A two-dimensional donor with Rashba and Dresselhaus couplings, in a Zeeman field

In effective atomic units, H = ½p² + 2σ_xp_y − 2σ_z − 1/r, with Pauli matrices σ. The Rashba and Dresselhaus constants are 1 and 1, with x along [110]. Enclose E, the lowest level with J_z = L_z + σ_z/2 ≡ 1/2 mod 2, in the 2D continuum.

Bounds, including intermediate ones, are rounded outwards (lower ones down, upper ones up). Gaps and percentages come from the printed numbers.

Without the attraction, H₀ has the lowest band ½p² − √((2p_y)² + 2²). At its minimum the spin makes an angle with the field whose cosine is 0.5, and the energy is E₀ = −2²/2 − 2²/8 = −2.5.

Absorbing the coupling into a matrix gauge field costs at most 4/2, so the diamagnetic inequality gives E ≥ −2 − 2 − 2 = −6. Giving 0.25p² to the attraction puts its lowest level in this sector, n = 1/2, at −2/0.5. Then the band of H₀ − 0.25p² starts at −2²/1 − 0.5·2²/8 = −4.25. Together, E ≥ −8.250. From above, the trial function e^(−λr) with n, m, spin = 1/2, 0, ↑ has ⟨H⟩ = 0.5λ² − 2λ − 2, and λ = 2 gives E ≤ −4.

To prove E ≥ ε, show that H − ε has no negative eigenvalue. For a share t of the kinetic energy, write H − ε = [t(p² + λ²)/2 − 1/r] + W. The bracket is diagonal in the Sturmians, which are Coulomb functions with the common exponent λ and ⟨1/r⟩ = 1. Its entries are tλn − 1, with n = radial nodes + |m| + ½, so only the first few are negative. If W ≥ 0, then W ≥ WP(PWP)⁻¹PW for any projector P (Aronszajn), and with P on a few Sturmians that leaves a finite matrix. For one function φ, with w = ⟨s, Wφ⟩ on each Sturmian s, the determinant changes sign, so that one negative eigenvalue is lifted, if ⟨φ, Wφ⟩ + Σw²/(tλn − 1) < 0. Sturmians left out of a table have w = 0.

Take t = 0.39, λ = 3.5 and ε = −5.98. Then the band of H₀ − 0.195p² starts at −2²/1.22 − 0.61·2²/8 ≥ −3.58369. That is at least ε + tλ²/2 = −3.59125, so W ≥ 0. For the single Sturmian φ with n, m, spin = 1/2, 0, ↑,
  Wφ = [1.0675/r − 0.145 + 2σ_xp_y − 2σ_z]φ.
The table has each operator's element between s and φ at λ = 1. By scaling, w is their sum with the weights −0.145/3.5 ≈ −0.041429, 2 and −2/3.5 ≈ −0.57143, plus 1.0675 for s = φ.
s (n, m, spin) | overlap | σ_xp_y | σ_z | w | tλn − 1 | w²/(tλn − 1)
1/2, 0, ↑ | 1/2 | 0 | 1/2 | 0.7611 | −0.3175 | −1.824
3/2, 0, ↑ | −1/2 | 0 | −1/2 | 0.3064 | 1.0475 | 0.08962
3/2, 1, ↓ | 0 | √2/4 | 0 | 0.7071 | 1.0475 | 0.4773
3/2, −1, ↓ | 0 | −√2/4 | 0 | −0.7071 | 1.0475 | 0.4773
The last column and ⟨φ, Wφ⟩ = 0.7611 add up to −0.019 < 0. That lifts the bracket's only negative entry, so E ≥ −5.98.

A mixture φ = Σ c·s does better, at t = 0.37, λ = 3 and ε = −5.24. Then the band of H₀ − 0.185p² starts at −2²/1.26 − 0.63·2²/8 ≥ −3.48961. That covers ε + tλ²/2 = −3.575. With ⟨X⟩ for ⟨s, Xφ⟩ at λ = 3,
  w = ⟨s, Wφ⟩ = 1.89·n·c + 0.74⟨1⟩ + 2⟨σ_xp_y⟩ − 2⟨σ_z⟩.
s (n, m, spin) | c | ⟨1⟩ | ⟨σ_xp_y⟩ | ⟨σ_z⟩ | w | tλn − 1 | w²/(tλn − 1)
1/2, 0, ↑ | 15 | 2.6667 | −1.4142 | 2.6667 | 7.9866 | −0.445 | −143.34
3/2, 0, ↑ | −1 | −3.0000 | 0 | −3.0000 | 0.94500 | 0.665 | 1.3429
3/2, 1, ↓ | −2 | −1.0000 | 5.3033 | 1.0000 | 2.1966 | 0.665 | 7.2557
3/2, −1, ↓ | 2 | 1.0000 | −5.3033 | −1.0000 | −2.1966 | 0.665 | 7.2557
5/2, 0, ↑ | 0 | 0.33333 | 1.4142 | 0.33333 | 2.4084 | 1.775 | 3.2678
5/2, 1, ↓ | 0 | 0.57735 | −0.61237 | −0.57735 | 0.35720 | 1.775 | 0.0719
5/2, −1, ↓ | 0 | −0.57735 | 0.61237 | 0.57735 | −0.35720 | 1.775 | 0.0719
5/2, 2, ↑ | 0 | 0 | −1.7321 | 0 | −3.4642 | 1.775 | 6.7609
5/2, −2, ↑ | 0 | 0 | −1.7321 | 0 | −3.4642 | 1.775 | 6.7609
Here Σ cw = 110.1 and the last column sums to −110.6. Their total is negative, so E ≥ −5.24.

Now P takes all Sturmians with n ≤ N. The upper bound is Rayleigh–Ritz's in the same shells, with its own λ, and both are checked in interval arithmetic.
N | functions | λ | t | lower | upper | gap/binding | seconds, given λ
1/2 | 1 | 3.5 | 0.39 | −5.98 | −4.0 | 0.76 | 0.009
3/2 | 4 | 3 | 0.37 | −5.23 | −4.92 | 0.12 | 0.009
5/2 | 9 | 3 | 0.369 | −5.146 | −5.086 | 0.023 | 0.01
9/2 | 25 | 3 | 0.366 | −5.12207 | −5.12071 | 5.2e-4 | 0.01
13/2 | 49 | 3 | 0.366 | −5.121562 | −5.121534 | 1.1e-5 | 0.02
19/2 | 100 | 3 | 0.36 | −5.121551936 | −5.121551866 | 2.7e-8 | 0.02
The binding energy obeys 2.621551866 ≤ E₀ − E ≤ 2.621551936, and relative gaps use its lower end. The earlier lower bounds fall short of the best upper one by 34% (diamagnetic inequality), 119% (shared kinetic energy), 33% (one-function projection) and 4.5% (mixture).

Perturbation theory from −2 adds −2 at first order, and −2 (|m| = 1) at second order. Its total, −6.000, is below the best lower bound by 34% of the binding energy.

Keeping only the lowest angular momenta, at N = 13/2 and the same λ, with t searched afresh:
max abs(m) | its weight in ψ at N = 19/2 (uncertified) | lower | upper
0 | 0.8237 | −5.94 | −3.9
1 | 0.1370 | −5.219 | −4.95
2 | 0.0354 | −5.143 | −5.096
3 | 0.0030 | −5.1233 | −5.1180
4 | 6.9e-4 | −5.12194 | −5.12104

The best Ritz function's moments (uncertified), with the first trial's in brackets, are ⟨1/r⟩ ≈ 4.63 (4.00), ⟨r⟩ ≈ 0.415 (0.500), ⟨σ_xp_y⟩ ≈ −1.37 (0) and ⟨σ_z⟩ ≈ 0.720 (1.00).

Other levels, bounded the same way:
sector | level | lower | upper | level − E ≥ | ≤
J_z ≡ −1/2 mod 2 | 1 | −3.8627 | −3.8626 | 1.2588 | 1.2590

The sector's lowest level of H + gσ_z is concave in g, and its slope is the mean ⟨σ_z⟩. So the chords between lower bounds at ±g and E ≤ −5.121551866 enclose that mean.
g | lower at g | lower at −g | mean ≥ | ≤
0.6 | −4.712561971 | −5.572241309 | 0.681 | 0.752
0.06 | −5.078577575 | −5.164940787 | 0.7162 | 0.7232
0.006 | −5.117235650 | −5.125872366 | 0.71936 | 0.72009